Finite-size gap criteria for a 4-state chain with a matrix-product ground state

On an infinite chain with the states |0⟩, |1⟩, |2⟩, |3⟩, Ω has amplitudes ⋯A(s₁)A(s₂)⋯, where
A(0) = [[1,0], [−1,−1]]
A(1) = [[2,1], [0,−1]]
A(2) = [[1,1], [1,2]]
A(3) = [[2,1], [−2,1]]
In H = Σhᵢ, each h projects 2 adjacent sites on the kernel of their density matrix in Ω. Bound the bulk gap Δ.

All bounds are rounded outwards (lower ones down, upper ones up). The percentage width comes from the printed bounds.

The entries of A(s₁)A(s₂) give the 2-site states that occur in Ω:
(1,1): |00⟩ + 2|01⟩ + |02⟩ + 2|03⟩ + |10⟩ + 4|11⟩ + 3|12⟩ + 2|13⟩ + 2|21⟩ + 2|22⟩ + |30⟩ + 4|31⟩ + 3|32⟩ + 2|33⟩
(1,2): |01⟩ + |02⟩ + |03⟩ − |10⟩ + |11⟩ + 4|12⟩ + 3|13⟩ − |20⟩ + 3|22⟩ + 2|23⟩ − |30⟩ + |31⟩ + 4|32⟩ + 3|33⟩
(2,1): −2|01⟩ − 2|02⟩ + |10⟩ − |12⟩ + 2|13⟩ − |20⟩ + 2|21⟩ + 3|22⟩ − 2|23⟩ − 3|30⟩ − 4|31⟩ − |32⟩ − 6|33⟩
(2,2): |00⟩ − 3|02⟩ − 2|03⟩ + |10⟩ + |11⟩ − 2|12⟩ − |13⟩ − 2|20⟩ − |21⟩ + 5|22⟩ + 3|23⟩ − |30⟩ − 3|31⟩ − |33⟩
They span 4 of 16 dimensions. Products of length 1 span all 2×2 matrices and 2 sites have exactly 4 zero-energy states. So on any longer stretch those differ only by their end indices, and Ω is the infinite chain's only one. The range of h is the orthogonal complement, spanned by these vectors:
|00⟩ − |01⟩ + |02⟩ − |12⟩ + |32⟩
|01⟩ − |10⟩ − |13⟩ + |21⟩ − |30⟩
|01⟩ − |10⟩ + |21⟩ + |30⟩ − |31⟩
|01⟩ − |11⟩ − |12⟩ + |21⟩ + |32⟩
|03⟩ − |10⟩ + |23⟩ + |30⟩ − |33⟩
|00⟩ − |03⟩ + |10⟩ − |22⟩ − |30⟩ + |32⟩
|00⟩ − |10⟩ − |20⟩ − |30⟩ + |31⟩ − |32⟩
|02⟩ − |03⟩ + |10⟩ + |12⟩ − |20⟩ − |32⟩
|00⟩ − |01⟩ + |03⟩ + |10⟩ + |20⟩ − |31⟩ + |33⟩
|00⟩ + |01⟩ − |03⟩ + |12⟩ + |20⟩ − |30⟩ − |32⟩
|00⟩ + |03⟩ − |11⟩ − |21⟩ + |22⟩ − |23⟩ + |30⟩
|01⟩ + 2|03⟩ − |12⟩ − |21⟩ − |30⟩

H² is H plus anticommutators, and only those of overlapping terms can be negative. Projectors obey {h₁,h₂} ≥ −c(h₁ + h₂), where c² is the largest eigenvalue x < 1 of h₁h₂. Its distinct blocks with such an x above 0:
On the 64 states connected to |000⟩ h₁ and h₂ have ranks 48 and 48; x = 0.800
So c ≤ 0.895: H² ≥ (1 − 2c)H has coefficient −0.79 and fails.

Finite-size criteria. Let εₘ be the least nonzero level of m consecutive terms. Here ε₄ ≥ 0.1732, so for weights wⱼ the translates of (Σwⱼhⱼ)² sum to at least ε₄(Σwⱼ)²H/4, by Cauchy–Schwarz. That sum counts the products of terms n apart with weight qₙ = Σwⱼwⱼ₊ₙ. Compared with q₁H², it lacks only products of commuting terms, which are ≥ 0, and h² = h bounds its excess.
Knabe's flat weights: w = (1, 1, 1, 1), q = (4, 3, 2, 1), so 3H² + H ≥ (4²/4)·0.1732H, which is empty unless ε₄ > 1/4.
Gosset and Mozgunov's j(m + 1 − j): w = (2, 3, 3, 2), q = (26, 21, 12, 4), so 21H² + 5H ≥ (10²/4)·0.1732H, which is empty unless ε₄ > 1/5.

The transfer map E(X) = ΣA(s)XA(s)ᵀ is [[10,5,5,3], [−4,1,−1,2], [−4,−1,1,2], [6,1,1,7]] on X₁₁,X₁₂,X₂₁,X₂₂. From (x − 2)(x − 12)(x² − 5x + 28) = 0 its top eigenvalue is λ = 12, with left eigenvector L = [[2,1], [1,2]] and right R = [[7,−1], [−1,8]]. The next in modulus is 5.29e^(±0.34πi), so the correlation length is 1.22.

One site has density matrix [[14,11,−18,1], [11,34,13,9], [−18,13,68,34], [1,9,34,52]]/168. A single mode Σₓe^(ikx)(Oₓ − ⟨O⟩)Ω is orthogonal to Ω, so Δ is at most its energy f/S, where f and S are the Fourier sums over all x of ⟨O₀†HOₓ⟩ and of the connected Cₓ = ⟨O₀†Oₓ⟩. Cₓ and S come from unrounded values. The 9 best distinct bounds from the |s⟩⟨t|, with k the best multiple of π/2 or π/3 for each O:
O | ⟨O⟩ | C₀, C₁, C₂ | f | k | S | Δ ≤
|1⟩⟨2| | 13/168 | 0.399, 19/1568, −0.000221 | 0.4362 − 0.01889 cos k | π/3 | 0.4308 | 0.991
|1⟩⟨3| | 3/56 | 0.307, 1/9408, −26/1323 | 0.382 − 0.0291 cos k | π/3 | 0.344 | 1.07
|2⟩⟨0| | −3/28 | 169/2352, 0.0128, 0.00464 | 0.09056 + 0.004128 cos k | 0 | 0.1009 | 0.939
|2⟩⟨1| | 13/168 | 0.196, 19/1568, −0.000221 | 0.2442 − 0.004290 cos k | π/3 | 0.2285 | 1.06
|2⟩⟨2| | 17/42 | 425/1764, 13/196, 13/7056 | 0.2969 + 0.07353 cos k | π/3 | 0.3381 | 0.987
|3⟩⟨0| | 1/168 | 0.0833, 1/588, −0.00857 | 0.07838 − 0.01016 cos k | π/3 | 0.1024 | 0.716
|3⟩⟨1| | 3/56 | 0.200, 1/9408, −26/1323 | 0.213 − 0.0329 cos k | π/3 | 0.237 | 0.830
|3⟩⟨2| | 17/84 | 0.364, 31/3136, −0.0100 | 0.482 − 0.0719 cos k | 0 | 0.367 | 1.12
|3⟩⟨3| | 13/42 | 377/1764, 4/147, −1/392 | 0.282 + 0.00140 cos k | π/3 | 0.260 | 1.09
Optimizing a plane wave of one tensor B that replaces the A's on 1, 2, 3, 4 sites (12, 48, 192, 768 parameters, 4 s) gives Δ ≤ 0.199, 0.191, 0.189, 0.189 at k = π/3.

The lower bounds from each length follow, but no length makes a finite-size criterion positive. A semidefinite program also finds a γ for which H² − γH splits into positive m-term pieces and positive distant products, so Δ ≥ γ.
m | largest matrix | εₘ ≥ | unknowns in the program | γ | seconds
2 | 64 | 0.1055 | 78 | fails (≈ −0.0026) | 0.05
3 | 256 | 0.1505 | 1830 | 0.143 | 5
4 | 1024 | 0.1732 | – | not run | 1

So 0.143 ≤ Δ ≤ 0.189, a width of 24% of the upper bound.

Multiplying A(1) by t and rebuilding h gives these brackets, from γ on 3 terms and B on 3 sites:
t | correlation length | Δ
1/3 | 1.47 | 0.0216 to 0.0613
1/2 | 1.45 | 0.0427 to 0.0885
1 | 1.22 | 0.143 to 0.189
2 | 0.898 | 0.145 to 0.179
3 | 0.941 | 0.0635 to 0.140